Casimir bounds for spins 3/2 on a polyhedron of 6 triangles and 6 quadrilaterals

All 11 sites have spin s = 3/2. H = Σ J Sᵢ·Sⱼ over 21 bonds:
J = 4 on 2–3, 3–4, 3–9
J = 1 on the path 4–5–…–11, 1–2, 1–6, 1–10, 2–6, 2–10, 4–6, 4–8, 5–8, 7–10, 8–11, 9–11
Bound E₀, the lowest of its 4,194,304 energies, by splitting H into solvable pieces.

Bounds are rounded outwards (lower ones down, upper ones up). Gaps, the slack and its shares come from the printed numbers.

If H is a sum of pieces, E₀ is at least the sum of their lowest eigenvalues. S(A) sums the spins on the sites A, so S(A)² = Σ s(s+1) + 2Σ Sᵢ·Sⱼ. Two such spins of sizes a and b, coupled to c (written a ⊗ b → c), have S(A)·S(B) = [c(c+1) − a(a+1) − b(b+1)]/2. Images are under the 6 symmetries generated by (4 9)(5 11)(6 10) and (1 5)(2 4)(8 10).

Minimizing each bond, E₀ ≥ −18×(3/2)×(3/2 + 1) − 3×4×(3/2)×(3/2 + 1) = −112.5. That would need S₆·S(1,2,4,5,7) = −5×3.75 = −18.75, below its minimum −12.75.

A star is a site with some of its neighbours. A linear program shares the couplings among stars:
  0.5 S₆·S(1,2,4,5,7) ≥ −0.5×(3/2)×(15/2 + 1) = −6.375; likewise S₈·S(4,5,7,9,11) and S₁₀·S(1,2,7,9,11)
  0.5 S₂·S(1,3,6,10) ≥ −0.5×(3/2)×(6 + 1) = −5.25; likewise S₄·S(3,5,6,8) and S₉·S(3,8,10,11)
  0.5 S₁·S(2,6,10) ≥ −0.5×(3/2)×(9/2 + 1) = −4.125; likewise S₅·S(4,6,8) and S₁₁·S(8,9,10)
  3.5 S₃·S(2,4,9) ≥ −3.5×(3/2)×(9/2 + 1) = −28.875
  0.5 S₇·S(6,8,10) ≥ −0.5×(3/2)×(9/2 + 1) = −4.125
Pairs in several pieces get their full J: 2×0.5 = 1 on 1–2, 1–6, 2–6, 6–7; 3.5 + 0.5 = 4 on 2–3 (and pairs equivalent by symmetry). So E₀ ≥ −3×6.375 − 3×5.25 − 3×4.125 − 28.875 − 4.125 = −80.25. No weights do better: ⟨Sᵢ·Sⱼ⟩ = −3 on 1–2, 4–5, 9–11; −2.625 on 1–6, 1–10, 5–6, 5–8, 8–11, 10–11; −2.75 on 2–3, 3–4, 3–9, 6–7, 7–8, 7–10; −2.375 on 2–6, 2–10, 4–6, 4–8, 8–9, 9–10 obeys all such inequalities at this energy. But it makes S(1,2,6)² = 11.25 + 2×(−3 − 2.625 − 2.375) = −4.75, below its minimum 0.75.

Adding triangles:
  0.5 S₆·S(1,2,4,5,7) ≥ −0.5×(3/2)×(15/2 + 1) = −6.375; likewise S₈·S(4,5,7,9,11) and S₁₀·S(1,2,7,9,11)
  4 S₃·S(2,4,9) ≥ −4×(3/2)×(9/2 + 1) = −33
  0.5 S₇·S(6,8,10) ≥ −0.5×(3/2)×(9/2 + 1) = −4.125
  0.25 S(1,2,6)² ≥ 0.25×(1/2)×(3/2) = 0.1875; likewise S(1,2,10)², S(4,5,6)², S(4,5,8)², S(8,9,11)² and S(9,10,11)²
Pairs in several pieces get their full J: 2×0.5 = 1 on 1–2, 1–6, 2–6, 6–7 (and pairs equivalent by symmetry). Subtract the squares' s(s+1) terms, 4.5×3.75 = 16.875. So E₀ ≥ −3×6.375 − 33 − 4.125 + 6×0.1875 − 16.875 = −72. Bicliques such as S(6,8)·S(4,5,7) gain nothing.

S(A)², S(B)² and S(A)·S(B) commute, so mixed pieces are solvable too, bonded or not:
  −(1/7) S(1,2)·S(4,5,6,7) + (3/56) S(1,2)² + (3/56) S(4,5,6,7)² is least at 3 ⊗ 4 → 7: −(1/7)×12 + (3/56)×12 + (3/56)×20 = 0 [6 images]
  (269/280) S₆·S(1,2,4,5,7) + (59/560) S(1,2,4,5,7)² is least at 3/2 ⊗ 13/2 → 5: (269/280)×(−45/4) + (59/560)×(195/4) = −363/64 [3 images]
  −(7/40) S₇·S(1,2,4,5,6) + (3/80) S(1,2,4,5,6)² is least at 3/2 ⊗ 7/2 → 5: −(7/40)×(21/4) + (3/80)×(63/4) = −21/64 [3 images]
  4 S₃·S(2,4,9) ≥ −4×(3/2)×(9/2 + 1) = −33
Pairs in several pieces get their full J: 2×59/280 + 4×3/28 + 2×3/40 = 1 on 1–2; 59/280 + 3/40 − 2×1/7 = 0 on 1–4, 1–5, 2–4; 269/280 + 3/28 + 3/40 − 1/7 = 1 on 1–6, 2–6; 2×59/280 + 2×3/28 − 2×1/7 − 2×7/40 = 0 on 1–7, 2–7; 269/280 + 2×3/28 − 7/40 = 1 on 6–7 (and pairs equivalent by symmetry). Subtract the squares' s(s+1) terms, (57/14)×(15/4) = 855/56. So E₀ ≥ −3×363/64 − 3×21/64 − 33 − 855/56 = −3711/56.

Any state's mean energy bounds E₀ from above. A collinear state with 3, 6, 8, 10 down frustrates 1–2, 4–5, 9–11 and gives −3×9 − 15×2.25 + 3×2.25 = −54. In a coupled state Sᵢ acts as gᵢS(A) (projection theorem), with g = 1 at first. Joining A to B adds the energy K times the product S(A)·S(B), where K = Σ J gᵢgⱼ over the bonds between them:
  Align S(1,7,11) to 9/2: g = 1/3.
  Align S(2,4,9) to 9/2: g = 1/3.
  Align S(6,8) to 3: g = 1/2.
  S(2,4,9) with S₃, 9/2 ⊗ 3/2 → 3: product (12 − 24.75 − 3.75)/2 = −8.25, K = 3×4×(1/3) = 4, energy −33; g scales by (24.75 − 8.25)/12 = 11/8 and −3/8.
  S(1,7,11) with S(2,3,4,9), 9/2 ⊗ 3 → 15/2: product (63.75 − 24.75 − 12)/2 = 13.5, K = 2×1×(1/3)×(11/24) = 11/36, energy 4.125; g scales by (24.75 + 13.5)/63.75 = 3/5 and 2/5.
  S(1,2,3,4,7,9,11) with S₁₀, 15/2 ⊗ 3/2 → 6: product (42 − 63.75 − 3.75)/2 = −12.75, K = 3×1×(1/5) + 2×1×(11/60) = 29/30, energy −12.325; g scales by (63.75 − 12.75)/42 = 17/14 and −3/14.
  S(1,2,3,4,7,9,10,11) with S₅, 6 ⊗ 3/2 → 15/2: product (63.75 − 42 − 3.75)/2 = 9, K = 1×(187/840) = 187/840, energy 561/280; g scales by (42 + 9)/63.75 = 4/5 and 1/5.
  S(1…5,7,9,10,11) with S(6,8), 15/2 ⊗ 3 → 9/2: product (24.75 − 63.75 − 12)/2 = −25.5, K = 4×1×(34/175)×(1/2) + 4×1×(187/1050)×(1/2) + 2×1×(1/5)×(1/2) = 496/525, energy −4216/175.
So E₀ ≤ −33 + 4.125 − 12.325 + 561/280 − 4216/175 < −63.287, with S = 9/2.

method | certified E₀ | relative gap to −63.934
21 bonds | ≥ −112.500 | 76%
+ 131 stars | ≥ −80.250 | 26%
+ 6 triangles | ≥ −72.000 | 13%
+ 15 bicliques | ≥ −72.000 | 13%
13 pieces as above | ≥ −66.268 | 3.7%
SDP, ⟨O†O⟩ ≥ 0 for O linear in the spins (16 moments, <0.1 s) | ≥ −90.001 | 41%
SDP, O quadratic (329 moments, 0.3 s) | ≥ −64.097 | 0.25%
collinear | ≤ −54.000 | 16%
coupled | ≤ −63.287 | 1.0%
matrix-product state (80 multiplets kept, S = 9/2, 3 s) | ≤ −63.934 | 0

Uncertified ⟨Sᵢ·Sⱼ⟩, averaged over images, in the matrix-product state (coupled state in brackets): 2.04 (2.04) on 1–2, −2.52 (−2.53) on 1–6, −2.74 (−2.75) on 2–3, −2.42 (−2.29) on 2–6, −2.52 (−2.50) on 6–7. The last split's slack, −63.934 + 66.268 = 2.334, divides among its pieces by how far their means in that state (from unrounded correlations) exceed their minima:
piece | mean | minimum | share with images
−(1/7) S(1,2)·S(4,5,6,7) + (3/56) S(1,2)² + (3/56) S(4,5,6,7)² | 0.194 | 0 | 50%
(269/280) S₆·S(1,2,4,5,7) + (59/560) S(1,2,4,5,7)² | −5.485 | −363/64 | 24%
−0.175 S₇·S(1,2,4,5,6) + 0.0375 S(1,2,4,5,6)² | −0.162 | −21/64 | 21%
4 S₃·S(2,4,9) | −32.89 | −33 | 5%